A local energy with a node for a particle on the 4-sphere

(a) A particle on the unit 4-sphere has H = −∇² + V with V = 2 cos θ − 2 cos²θ (ħ²/2m = 1), where θ is the angle from a pole. E₀ < E₁ < … are its levels among functions of θ alone. Bound the excited level E₁.
(b) As in (a), with V = 4 cos θ − 2 cos²θ.
(c) As in (a), with V = 10 cos θ − 2 cos²θ.

Bounds are rounded outwards (lower ones down, upper ones up). Gaps and percentages come from the rounded numbers as printed.

(a) Here ∇²ψ = ψ″ + 3ψ′ cot θ, with weight sin³θ. With c = cos θ ∈ [−1, 1], V = 2c − 2c².

Let ξ = P exp(−∫W dθ) have one node in 0 < θ < π. States that vanish at ξ's node form a subspace of codimension one, on which Barta's argument works on each side, so E₁ ≥ inf U with U = Hξ/ξ = V + div W − W² + (2WP′ − ∇²P)/P and div W = W′ + 3W cot θ. W is chosen to cancel the pole, and primes mean d/dθ.

Take P = c + 1/6 and W = −(12/35) sin θ. Then
  2WP′ − ∇²P = −24c²/35 + 4c + 24/35 = (144/35 − 24c/35)(c + 1/6)
  V + div W − W² = −2306c²/1225 + 22c/35 − 144/1225
  U = −2306c²/1225 − 2c/35 + 4896/1225
  U − 72/35 = −2306c²/1225 − 2c/35 + 2376/1225 = (1 − c)(2306c/1225 + 2376/1225) ≥ 0
so E₁ ≥ 72/35 > 2.05.

Upper bound. The eigenvalues of H on any two-dimensional subspace, its Ritz values, lie above E₀ and E₁ in turn. Take φ = 1 and the orthogonal χ = c. Matrix elements are taken as (g, Hh) = ∫(g′h′ + Vgh). Averaging over the normalized measure, ⟨cⁿ⁺²⟩/⟨cⁿ⟩ = (n + 1)/(n + 5) and odd moments vanish, so ⟨c²⟩ = 1/5 and ⟨c⁴⟩ = 3/35. Then
  (φ, Hφ) = ⟨−2c² + 2c⟩ = −2/5
  (φ, Hχ) = ⟨−2c³ + 2c²⟩ = 2/5
  (χ, Hχ) = ⟨−2c⁴ + 2c³ − c² + 1⟩ = −6/35 − 1/5 + 1 = 22/35
  ‖χ‖² = ⟨c²⟩ = 1/5
The Ritz values solve (E + 2/5)(E − 22/7) = 4/5, so E₀ ≤ 48/35 − √((62/35)² + 4/5) = 48/35 − 6√134/35 < −0.61 and E₁ ≤ 48/35 + √((62/35)² + 4/5) = 48/35 + 6√134/35 < 3.36.

So 2.05 ≤ E₁ ≤ 3.36, a gap of 34% of the spacing E₁ − E₀ (3.87). Numerically (uncertified) E₁ ≈ 3.214. On the same scale the lower bound misses it by 30%, and the upper by 3.8%.

(b) With c = cos θ ∈ [−1, 1], V = 4c − 2c².

Take P = c + 3/10 and W = −(60/91) sin θ. Then
  2WP′ − ∇²P = −120c²/91 + 4c + 120/91 = (400/91 − 120c/91)(c + 3/10)
  V + div W − W² = −12962c²/8281 + 124c/91 − 3600/8281
  U = −12962c²/8281 + 4c/91 + 32800/8281
  U − 7/3 = −12962c²/8281 + 4c/91 + 40433/24843 = (c + 1)(13326/8281 − 12962c/8281) + 5/273 ≥ 0
so E₁ ≥ 7/3 > 2.33.

Take P = c + 1/3 and W = (c/4 − 2/3) sin θ. Then
  2WP′ − ∇²P = c³/2 − 4c²/3 + 7c/2 + 4/3 = (c²/2 − 3c/2 + 4)(c + 1/3)
  V + div W − W² = c⁴/16 − c³/3 − 53c²/144 + 5c/3 − 25/36
  U = c⁴/16 − c³/3 + 19c²/144 + c/6 + 119/36
  U − 157/48 = c⁴/16 − c³/3 + 19c²/144 + c/6 + 5/144 = (c + 1/3)²(1 − c)(5/16 − c/16) + c²/16 ≥ 0
so E₁ ≥ 157/48 > 3.27.

Upper bound. Take φ = 1 and the orthogonal χ = c. Averaging over the normalized measure, ⟨cⁿ⁺²⟩/⟨cⁿ⟩ = (n + 1)/(n + 5) and odd moments vanish, so ⟨c²⟩ = 1/5 and ⟨c⁴⟩ = 3/35. Then
  (φ, Hφ) = ⟨−2c² + 4c⟩ = −2/5
  (φ, Hχ) = ⟨−2c³ + 4c²⟩ = 4/5
  (χ, Hχ) = ⟨−2c⁴ + 4c³ − c² + 1⟩ = −6/35 − 1/5 + 1 = 22/35
  ‖χ‖² = ⟨c²⟩ = 1/5
The Ritz values solve (E + 2/5)(E − 22/7) = 16/5, so E₀ ≤ 48/35 − √((62/35)² + 16/5) < −1.14 and E₁ ≤ 48/35 + √((62/35)² + 16/5) < 3.89.

So 3.27 ≤ E₁ ≤ 3.89, a gap of 13% of the spacing E₁ − E₀ (4.67). Numerically (uncertified) E₁ ≈ 3.388. On the same scale the lower bounds 2.33 and 3.27 miss it by 23% and 2.5%, and the upper by 11%.

(c) With c = cos θ ∈ [−1, 1], V = 10c − 2c².

Take P = c + 9/16 and W = −(288/175) sin θ. Then
  2WP′ − ∇²P = −576c²/175 + 4c + 576/175 = (1024/175 − 576c/175)(c + 9/16)
  V + div W − W² = 21694c²/30625 + 598c/175 − 82944/30625
  U = 21694c²/30625 + 22c/175 + 96256/30625
  U − 25/8 = 21694c²/30625 + 22c/175 + 4423/245000 = (21694/30625)(c + 1/12)² + (703c/91875 + 724/55125) ≥ 0
so E₁ ≥ 25/8 > 3.12.

Upper bound. Take φ = 1 and the orthogonal χ = c. Averaging over the normalized measure, ⟨cⁿ⁺²⟩/⟨cⁿ⟩ = (n + 1)/(n + 5) and odd moments vanish, so ⟨c²⟩ = 1/5 and ⟨c⁴⟩ = 3/35. Then
  (φ, Hφ) = ⟨−2c² + 10c⟩ = −2/5
  (φ, Hχ) = ⟨−2c³ + 10c²⟩ = 2
  (χ, Hχ) = ⟨−2c⁴ + 10c³ − c² + 1⟩ = −6/35 − 1/5 + 1 = 22/35
  ‖χ‖² = ⟨c²⟩ = 1/5
The Ritz values solve (E + 2/5)(E − 22/7) = 20, so E₀ ≤ 48/35 − √((62/35)² + 20) < −3.43 and E₁ ≤ 48/35 + √((62/35)² + 20) < 6.19.

So 3.12 ≤ E₁ ≤ 6.19, a gap of 40% of the spacing E₁ − E₀ (7.65). Numerically (uncertified) E₁ ≈ 3.319. On the same scale the lower bound misses it by 2.6%, and the upper by 38%.